Masses 1 and 4 with charges 1 and 3 in a 3D trap, at coupling 0.2

In the 3D continuum (ħ = 1), with no exchange symmetry imposed,
H = p₁²/2 + p₂²/8 + r₁²/2 + 3r₂²/2 + 0.6/r₁₂.
Bound the lowest energy E.

Final and intermediate bounds are rounded outwards (lower ones down, upper ones up), with their coefficients rounded in the safe direction. Gaps come from the printed bounds.

1. No repulsion. Dropping the positive repulsion leaves independent oscillators, so E ≥ (3/2)(1 + √3/2) ≥ 2.7990.

2. Tangents. By convexity in r², g/r ≥ 3g/(2d) − gr²/(2d³):
d = 1.5: 0.6/r₁₂ ≥ 0.6 − 0.178r₁₂²/2
The potential is then at least 0.6 + Σ Kᵢⱼrᵢ·rⱼ/2, with K = [0.822, 0.178; 0.178, 2.822].

3. A sum of squares. For symmetric B and the mass matrix M, Σ ‖(∇ⱼ + (Br)ⱼ)ψ‖²/(2mⱼ) ≥ 0 says that the kinetic energy plus r·BM⁻¹Br/2 is at least (3/2)Σ Bᵢᵢ/mᵢ. B = [0.9, 0.1; 0.1, 3.35] leaves
K − BM⁻¹B = [0.0095, 0.00425; 0.00425, 0.006375],
which is diagonally dominant, hence nonnegative. Dropping it, E ≥ 0.6 + (3/2)(0.9 + 3.35/4) ≥ 3.2062.

4. A Gaussian trial state. In exp(−r·Cr/20), ⟨pᵢ²⟩ = 0.15Cᵢᵢ, and each Cartesian component has the covariance 5C⁻¹. A component of rᵢⱼ has the variance σ² = 5(C⁻¹ᵢᵢ + C⁻¹ⱼⱼ − 2C⁻¹ᵢⱼ), and ⟨1/rᵢⱼ⟩ = √(2/π)/σ. Take C = [9, 1; 1, 33], whose leading minors are 9, 296, with C⁻¹ = [33, −1; −1, 9]/296.
Kinetic energy: 0.075(9 + 33/4) = 1.29375
Trap: (15/2)(33 + 3·9)/296 ≤ 1.52028
Repulsion: √(118.4/π)·(0.6/√44) ≤ 0.55530
So E ≤ 1.29375 + 1.52028 + 0.55530 ≤ 3.3694.

Result: 3.2062 ≤ E ≤ 3.3694. The gap is 28.6% of the trial energy's rise above step 1, 0.5704.

Second case. With no exchange symmetry imposed,
H = p₁²/2 + p₂²/8 + r₁²/2 + 3r₂²/2 + 1.5/r₁₂.

1. No repulsion. Dropping the positive repulsion leaves independent oscillators, so E ≥ (3/2)(1 + √3/2) ≥ 2.799.

2. Tangents. By convexity in r², g/r ≥ 3g/(2d) − gr²/(2d³):
d = 1.6: 1.5/r₁₂ ≥ 1.4062 − 0.367r₁₂²/2
The potential is then at least 1.4062 + Σ Kᵢⱼrᵢ·rⱼ/2, with K = [0.633, 0.367; 0.367, 2.633].

3. A sum of squares. B = [0.78, 0.23; 0.23, 3.21] leaves
K − BM⁻¹B = [0.011375, 0.003025; 0.003025, 0.004075],
which is diagonally dominant, hence nonnegative. Dropping it, E ≥ 1.4062 + (3/2)(0.78 + 3.21/4) ≥ 3.779.

4. A Gaussian trial state. Take C = [8, 3; 3, 32], whose leading minors are 8, 247, with C⁻¹ = [32, −3; −3, 8]/247.
Kinetic energy: 0.075(8 + 32/4) = 1.2
Trap: (15/2)(32 + 3·8)/247 ≤ 1.7005
Repulsion: √(98.8/π)·(1.5/√46) ≤ 1.2403
So E ≤ 1.2 + 1.7005 + 1.2403 ≤ 4.141.

Result: 3.779 ≤ E ≤ 4.141. The gap is 27.0% of the trial energy's rise above step 1, 1.342.

Third case. With no exchange symmetry imposed,
H = p₁²/2 + p₂²/8 + r₁²/2 + 3r₂²/2 + 3/r₁₂.

1. No repulsion. As in the last case.

2. Tangents. By convexity in r², g/r ≥ 3g/(2d) − gr²/(2d³):
d = 1.8: 3/r₁₂ ≥ 2.5 − 0.515r₁₂²/2
The potential is then at least 2.5 + Σ Kᵢⱼrᵢ·rⱼ/2, with K = [0.485, 0.515; 0.515, 2.485].

3. A sum of squares. B = [0.67, 0.36; 0.36, 3.06] leaves
K − BM⁻¹B = [0.0037, −0.0016; −0.0016, 0.0145],
which is diagonally dominant, hence nonnegative. Dropping it, E ≥ 2.5 + (3/2)(0.67 + 3.06/4) ≥ 4.652.

4. A Gaussian trial state. Take C = [6, 4; 4, 30], whose leading minors are 6, 164, with C⁻¹ = [30, −4; −4, 6]/164.
Kinetic energy: 0.075(6 + 30/4) = 1.0125
Trap: (15/2)(30 + 3·6)/164 ≤ 2.1952
Repulsion: √(65.6/π)·(3/√44) ≤ 2.0667
So E ≤ 1.0125 + 2.1952 + 2.0667 ≤ 5.275.

Result: 4.652 ≤ E ≤ 5.275. The gap is 25.2% of the trial energy's rise above step 1, 2.476.